A lower bound worked in full for cyclic CH₄N₂, (4e, 4o)

The model geometry is C2, with these bond lengths in Å: each C–N 1.43; N1–N2 1.46; C–H1, C–H2 1.09; N1–H3, N2–H4 1.02. Angles: H1–C–N1 115°, H2–C–N1 120°, H3–N1–C 110°. Dihedrals: N2–C–N1–H3 −97°, H1–C–N1–N2 about −112°, H2–C–N1–N2 about 104°. H is the Coulomb Hamiltonian of 4 electrons in the 4 natural orbitals of a ¹A CASSCF/def2-SVP solution, with 10 inner orbitals (6 a, 4 b) kept full.

Orbitals (C2 labels; main atomic weights):
1 (b): σ(N–H); N 2p 54%, H3/H4 1s 34%
2 (a): σ(N–H); N 2p 55%, H3/H4 1s 39%
3 (b): σ*(N–H); H3/H4 1s 60%, N 2p 22%
4 (a): σ*(N–H); H3/H4 1s 53%, N 2p 30%

With E_pq = Σ_σ a†_pσ a_qσ, and leaving out the constant energy of the nuclei and inner orbitals, H = Σ h_pq E_pq + ½ Σ (pq|rs)(E_pq E_rs − δ_qr E_ps). The integrals below, rounded to whole millihartrees (mEh), define this finite model, whose lower bounds say nothing about the continuum. Those not related to them by permutation symmetry are zero.
h₁₁ = −2046, h₂₂ = −1916, h₃₃ = −1020, h₄₄ = −1003, h₁₃ = −135, h₂₄ = 121
(11|11) = 503, (22|22) = 499, (33|33) = 505, (44|44) = 510, (11|22) = 499, (11|33) = 487, (11|44) = 490, (22|33) = 488, (22|44) = 491, (33|44) = 507
(12|12) = 241, (13|13) = 97, (14|14) = 92, (23|23) = 96, (24|24) = 103, (34|34) = 267
(11|13) = 49, (11|24) = −49, (12|14) = −20, (12|23) = −5, (12|34) = −240, (13|22) = 39, (13|24) = −99, (13|33) = 31, (13|44) = 41, (14|23) = −92, (14|34) = 13, (22|24) = −41, (23|34) = 13, (24|33) = −30, (24|44) = −41

Enclose its lowest singlet energy E by a trial state and a certificate short enough to check.

Energy bounds are rounded outwards (lower ones down, upper ones up), and floors on eigenvalues and the certificate's constant are rounded down. Gaps come from the printed energies.

The determinant Φ with occupations |2200⟩ has E₀ = 2h₁₁ + 2h₂₂ + (11|11) + (22|22) + 4(11|22) − 2(12|12) = −5408. These orthogonal functions have its spin:
E₄₂²Φ/2, with coupling to Φ (24|24) = 103, lies −2h₂₂ + 2h₄₄ − (22|22) + (44|44) − 4(11|22) + 4(11|44) + 2(12|12) − 2(14|14) = 2099 above it
E₃₁E₄₂Φ, with squared norm 4 and coupling to Φ 4(13|24) − 2(14|23) = −212
E₃₂²Φ/2, with coupling to Φ (23|23) = 96
E₄₁²Φ/2, with coupling to Φ (14|14) = 92
E₃₁²Φ/2, with coupling to Φ (13|13) = 97
On Φ and these, H − E₀ has the lower triangle [0; 103, 2099; −212, 84, 8948; 96, 267, 664, 2038; 92, 241, 664, 0, 2337; 97, 0, 84, 241, 267, 2300]. The coefficients 1, −0.04, 0.03, −0.05, −0.04, −0.03 give E ≤ −5408 − 22.1596/1.0102 ≤ −5429.93. Full CI, which is numerically exact, gives E ≤ −5446.189, so the correlation energy E₀ − E is 38.189 mEh.

On 4 electrons, H is a sum over pairs of K = (h + h′)/3 + v, where h and h′ act on the pair's two electrons and v is their repulsion. A singlet has on average 3 singlet and 3 triplet pairs. Each costs at least K's lowest eigenvalue for its spin (the D condition). The normalized pair 11 has 2×(−2046)/3 + 503 = −861.0, and 12 has (−2046 − 1916)/3 + 499 ± 241. Here are K's blocks, as rounded lower triangles, each with a floor on its eigenvalues that was proved by exact elimination.
Singlet 11, 13, 22, 24, 33, 44: [−861.0; 5.7, −438.0; 241.0, −7.1, −778.3; −28.3, −332.0, −0.9, −379.0; 97.0, −19.8, 96.0, 18.4, −175.0; 92.0, 18.4, 103.0, −0.9, 267.0, −158.7] ≥ −1065.1
Singlet 12, 14, 23, 34: [−580.7; −28.7, −434.3; −11.0, −339.0, −394.7; −191.0, 9.0, 23.3, 99.7] ≥ −758.8
Triplet 12, 14, 23, 34: [−1062.7; 11.3, −618.3; 1.0, −141.0, −586.7; −7.0, −17.0, 2.7, −434.3] ≥ −1063.2
Triplet 13, 24: [−632.0; −148.0, −585.0] ≥ −758.4
So E ≥ −3×1065.1 − 3×1063.2 = −6384.9, a gap of 2458% of the correlation energy.

Holes give the Q condition. The full shell has the Fock elements F₁₁ = −2046 + 503 + 2×499 − 241 + 2×487 − 97 + 2×490 − 92 = 979, F₂₂ = −1916 + 499 + 2×499 − 241 + 2×488 − 96 + 2×491 − 103 = 1099, F₃₃ = −1020 + 505 + 2×487 − 97 + 2×488 − 96 + 2×507 − 267 = 1989, F₄₄ = −1003 + 510 + 2×490 − 92 + 2×491 − 103 + 2×507 − 267 = 2021, F₁₃ = 97 and F₂₄ = −112, and the energy tr(h + F) = 103. Its 4 holes have −F for h and the same repulsion, and form 3 singlet and 3 triplet pairs.
Singlet 11, 13, 22, 24, 33, 44: [−149.7; 23.6, −405.3; 241.0, −7.1, −233.7; −28.3, −332.0, −5.2, −446.0; 97.0, −1.9, 96.0, 18.4, −821.0; 92.0, 18.4, 103.0, −5.2, 267.0, −837.3] ≥ −1096.9
Singlet 12, 14, 23, 34: [47.3; −31.7, −418.0; 1.7, −339.0, −445.3; −191.0, 21.7, 20.3, −562.7] ≥ −775.2
Triplet 12, 14, 23, 34: [−434.7; 8.3, −602.0; −11.7, −141.0, −637.3; −7.0, −4.3, 5.7, −1096.7] ≥ −1096.9
Triplet 13, 24: [−599.3; −148.0, −652.0] ≥ −776.0
So E ≥ 103 − 3×1096.9 − 3×1096.9 = −6478.4, a gap of 2703%.

Subtracting squares first does better. Let γ_pq = ⟨E_pq⟩ and Γ_pq,rs = Σ_στ ⟨a†_pσ a†_qτ a_sτ a_rσ⟩ = Γ_qp,sr = Γ_rs,pq in a real state, so that ⟨H⟩ = Σ h_pq γ_pq + ½ Σ (pr|qs) Γ_pq,rs. ‖B‖² is ⟨B†B⟩ summed over any spin components, P†_pq = a†_p↑a†_q↓ + a†_q↑a†_p↓ (one term if p = q), and σ_pq = a†_p σ a_q with Pauli's matrices.
s₁ = ‖P†₁₂ − 0.1P†₃₄‖² = 2.02 − γ₁₁ − γ₂₂ − 0.01γ₃₃ − 0.01γ₄₄ + Γ₁₂,₁₂ + Γ₁₂,₂₁ + 0.01Γ₃₄,₃₄ + 0.01Γ₃₄,₄₃ − 0.2Γ₁₂,₃₄ − 0.2Γ₁₂,₄₃
s₂ = ‖P†₂₂ + 0.97P†₁₁ + 0.1P†₃₃ + 0.1P†₄₄‖² = 1.9609 − 0.9409γ₁₁ − γ₂₂ − 0.01γ₃₃ − 0.01γ₄₄ + 0.47045Γ₁₁,₁₁ + 0.5Γ₂₂,₂₂ + 0.005Γ₃₃,₃₃ + 0.005Γ₄₄,₄₄ + 0.97Γ₁₁,₂₂ + 0.097Γ₁₁,₃₃ + 0.097Γ₁₁,₄₄ + 0.1Γ₂₂,₃₃ + 0.1Γ₂₂,₄₄ + 0.01Γ₃₃,₄₄
s₃ = ‖σ₁₂ + 0.74σ₂₁ + 0.18σ₁₄ + 0.04σ₂₃‖² = 1.6428γ₁₁ + 3γ₂₂ + 0.0048γ₃₃ + 0.0972γ₄₄ + 0.1776γ₁₃ + 1.08γ₂₄ − 3.0952Γ₁₂,₁₂ − 1.5476Γ₁₂,₂₁ − 0.0648Γ₁₄,₁₄ − 0.0324Γ₁₄,₄₁ − 0.0032Γ₂₃,₂₃ − 0.0016Γ₂₃,₃₂ − 4.44Γ₁₁,₂₂ − 0.7992Γ₁₁,₂₄ − 0.72Γ₁₂,₁₄ − 0.0592Γ₁₂,₂₃ − 0.1184Γ₁₂,₃₂ − 0.36Γ₁₂,₄₁ − 0.24Γ₁₃,₂₂ − 0.0288Γ₁₃,₂₄ − 0.0144Γ₁₃,₄₂
s₄ = ‖σ₁₁ + 0.9σ₂₂ + 0.16σ₂₄‖² = 3γ₁₁ + 2.43γ₂₂ + 0.0768γ₄₄ + 0.864γ₂₄ − 3Γ₁₁,₁₁ − 1.8Γ₁₂,₁₂ − 3.6Γ₁₂,₂₁ − 2.43Γ₂₂,₂₂ − 0.0512Γ₂₄,₂₄ − 0.0256Γ₂₄,₄₂ − 0.32Γ₁₂,₁₄ − 0.64Γ₁₂,₄₁ − 0.864Γ₂₂,₂₄
s₅ = ‖E₂₄ − 0.89E₁₃ + 0.1E₄₂ − 0.1E₃₁‖² = 0.01γ₁₁ + 0.01γ₂₂ + 0.7921γ₃₃ + γ₄₄ + 0.8021Γ₁₃,₃₁ + 1.01Γ₂₄,₄₂ + 0.178Γ₁₁,₃₃ − 0.378Γ₁₂,₃₄ − 1.8Γ₁₄,₃₂ + 0.2Γ₂₂,₄₄
s₆ = ‖E₁₄ − 0.87E₂₃ + 0.08E₄₁ − 0.08E₃₂‖² = 0.0064γ₁₁ + 0.0064γ₂₂ + 0.7569γ₃₃ + γ₄₄ + 1.0064Γ₁₄,₄₁ + 0.7633Γ₂₃,₃₂ + 0.16Γ₁₁,₄₄ − 0.2992Γ₁₂,₄₃ − 1.7528Γ₁₃,₄₂ + 0.1392Γ₂₂,₃₃
s₇ = ‖σ₂₃ + 0.97σ₂₁ − 0.7σ₁₂ − 0.29σ₁₄‖² = 2.8227γ₁₁ + 1.47γ₂₂ + 3γ₃₃ + 0.2523γ₄₄ + 5.82γ₁₃ + 1.218γ₂₄ − 2.8618Γ₁₂,₁₂ − 1.4309Γ₁₂,₂₁ − 0.1682Γ₁₄,₁₄ − 0.0841Γ₁₄,₄₁ − 2Γ₂₃,₂₃ − Γ₂₃,₃₂ + 4.074Γ₁₁,₂₂ + 1.6878Γ₁₁,₂₄ − 0.812Γ₁₂,₁₄ − 1.94Γ₁₂,₂₃ − 3.88Γ₁₂,₃₂ − 0.406Γ₁₂,₄₁ + 4.2Γ₁₃,₂₂ + 1.16Γ₁₃,₂₄ + 0.58Γ₁₃,₄₂
s₈ = ‖E₂₃ + 0.87E₁₄ + 0.06E₃₂ + 0.04E₄₁‖² = 0.0016γ₁₁ + 0.0036γ₂₂ + γ₃₃ + 0.7569γ₄₄ + 0.7585Γ₁₄,₄₁ + 1.0036Γ₂₃,₃₂ + 0.0696Γ₁₁,₄₄ + 0.1844Γ₁₂,₄₃ + 1.7448Γ₁₃,₄₂ + 0.12Γ₂₂,₃₃

In ⟨H⟩ − 457.1s₁ − 463.1s₂ − 48.5s₃ − 39.2s₄ − 139s₅ − 133s₆ − s₇ − s₈, these coefficients change:
constant: −2.02×457.1 − 1.9609×463.1 ≥ −1831.44
γ₁₁: −2046 + 457.1 + 0.9409×463.1 − 1.6428×48.5 − 3×39.2 − 0.01×139 − 0.0064×133 − 2.8227×1 − 0.0016×1 ≈ −1355.51
γ₂₂: −1916 + 457.1 + 463.1 − 3×48.5 − 2.43×39.2 − 0.01×139 − 0.0064×133 − 1.47×1 − 0.0036×1 ≈ −1240.27
γ₃₃: −1020 + 0.01×457.1 + 0.01×463.1 − 0.0048×48.5 − 0.7921×139 − 0.7569×133 − 3×1 − 1 ≈ −1225.8
γ₄₄: −1003 + 0.01×457.1 + 0.01×463.1 − 0.0972×48.5 − 0.0768×39.2 − 139 − 133 − 0.2523×1 − 0.7569×1 ≈ −1274.53
γ₁₃: −270 − 0.1776×48.5 − 5.82×1 ≈ −284.43
γ₂₄: 242 − 1.08×48.5 − 0.864×39.2 − 1.218×1 ≈ 154.53
Γ₁₁,₁₁: 251.5 − 0.47045×463.1 + 3×39.2 ≈ 151.23
Γ₁₂,₁₂: 499 − 457.1 + 3.0952×48.5 + 1.8×39.2 + 2.8618×1 ≈ 265.44
Γ₁₂,₂₁: 241 − 457.1 + 1.5476×48.5 + 3.6×39.2 + 1.4309×1 ≈ 1.51
Γ₁₃,₃₁: 97 − 0.8021×139 ≈ −14.49
Γ₁₄,₁₄: 490 + 0.0648×48.5 + 0.1682×1 ≈ 493.31
Γ₁₄,₄₁: 92 + 0.0324×48.5 − 1.0064×133 + 0.0841×1 − 0.7585×1 ≈ −40.95
Γ₂₂,₂₂: 249.5 − 0.5×463.1 + 2.43×39.2 ≈ 113.21
Γ₂₃,₂₃: 488 + 0.0032×48.5 + 2×1 ≈ 490.16
Γ₂₃,₃₂: 96 + 0.0016×48.5 − 0.7633×133 + 1 − 1.0036×1 ≈ −5.44
Γ₂₄,₂₄: 491 + 0.0512×39.2 ≈ 493.01
Γ₂₄,₄₂: 103 + 0.0256×39.2 − 1.01×139 ≈ −36.39
Γ₃₃,₃₃: 252.5 − 0.005×463.1 ≈ 250.18
Γ₃₄,₃₄: 507 − 0.01×457.1 ≈ 502.43
Γ₃₄,₄₃: 267 − 0.01×457.1 ≈ 262.43
Γ₄₄,₄₄: 255 − 0.005×463.1 ≈ 252.68
Γ₁₁,₂₂: 241 − 0.97×463.1 + 4.44×48.5 − 4.074×1 ≈ 3.06
Γ₁₁,₂₄: −40 + 0.7992×48.5 − 1.6878×1 ≈ −2.93
Γ₁₁,₃₃: 97 − 0.097×463.1 − 0.178×139 ≈ 27.34
Γ₁₁,₄₄: 92 − 0.097×463.1 − 0.16×133 − 0.0696×1 ≈ 25.73
Γ₁₂,₁₄: −98 + 0.72×48.5 + 0.32×39.2 + 0.812×1 ≈ −49.72
Γ₁₂,₂₃: −10 + 0.0592×48.5 + 1.94×1 ≈ −5.19
Γ₁₂,₃₂: 78 + 0.1184×48.5 + 3.88×1 ≈ 87.62
Γ₁₂,₃₄: −198 + 0.2×457.1 + 0.378×139 ≈ −54.04
Γ₁₂,₄₁: −40 + 0.36×48.5 + 0.64×39.2 + 0.406×1 ≈ 2.95
Γ₁₂,₄₃: −184 + 0.2×457.1 + 0.2992×133 − 0.1844×1 ≈ −52.97
Γ₁₃,₂₂: −10 + 0.24×48.5 − 4.2×1 = −2.56
Γ₁₃,₂₄: −480 + 0.0288×48.5 − 1.16×1 ≈ −479.76
Γ₁₃,₄₂: −184 + 0.0144×48.5 + 1.7528×133 − 0.58×1 − 1.7448×1 ≈ 47.5
Γ₁₄,₃₂: −198 + 1.8×139 = 52.2
Γ₂₂,₂₄: −82 + 0.864×39.2 ≈ −48.13
Γ₂₂,₃₃: 96 − 0.1×463.1 − 0.1392×133 − 0.12×1 ≈ 31.06
Γ₂₂,₄₄: 103 − 0.1×463.1 − 0.2×139 = 28.89
Γ₃₃,₄₄: 267 − 0.01×463.1 ≈ 262.37
Sharing each, unrounded, among its equal moments gives new integrals, and a new K.
Singlet 11, 13, 22, 24, 33, 44: [−601.20; 2.25, −387.93; 3.06, −1.81, −600.44; −2.07, −216.13, 2.39, −381.65; 27.34, −23.20, 31.06, 18.38, −316.83; 25.73, 18.38, 28.89, −21.56, 262.37, −344.32] ≥ −604.02
Singlet 12, 14, 23, 34: [−598.31; 2.37, −424.32; −6.19, −213.90, −337.31; −53.50, 6.59, 8.76, −68.59] ≥ −603.97
Triplet 12, 14, 23, 34: [−601.33; −0.58, −342.42; 1.00, −266.10, −326.42; −0.53, −19.41, 17.24, −593.44] ≥ −601.44
Triplet 13, 24: [−358.95; −263.63, −308.87] ≥ −598.73
So E ≥ −1831.44 − 3×604.02 − 3×601.44 = −5447.82, a gap of 4.3%, and with the short trial state −5447.82 ≤ E ≤ −5429.93.

What each square buys, with the weights optimized afresh each time:
square | E ≥ with those up to it | E ≥ with all but it
s₁ | −5929 | −5990
s₂ | −5551.4 | −5704
s₃ | −5504.6 | −5541.0
s₄ | −5454.7 | −5493.3
s₅ | −5453.1 | −5454.5
s₆ | −5448.6 | −5452.9
s₇ | −5447.2 | −5448.6
s₈ | −5447.2 | −5447.2

A semidefinite program over all squares of aa, a†a† and a†a (DQG) certifies −5446.203 (a gap of 0.037%, in 0.03 s). Adding T1 and T2′, the sums of two squares of cubic operators whose three-electron terms cancel, gives −5446.190 (exact but for rounding).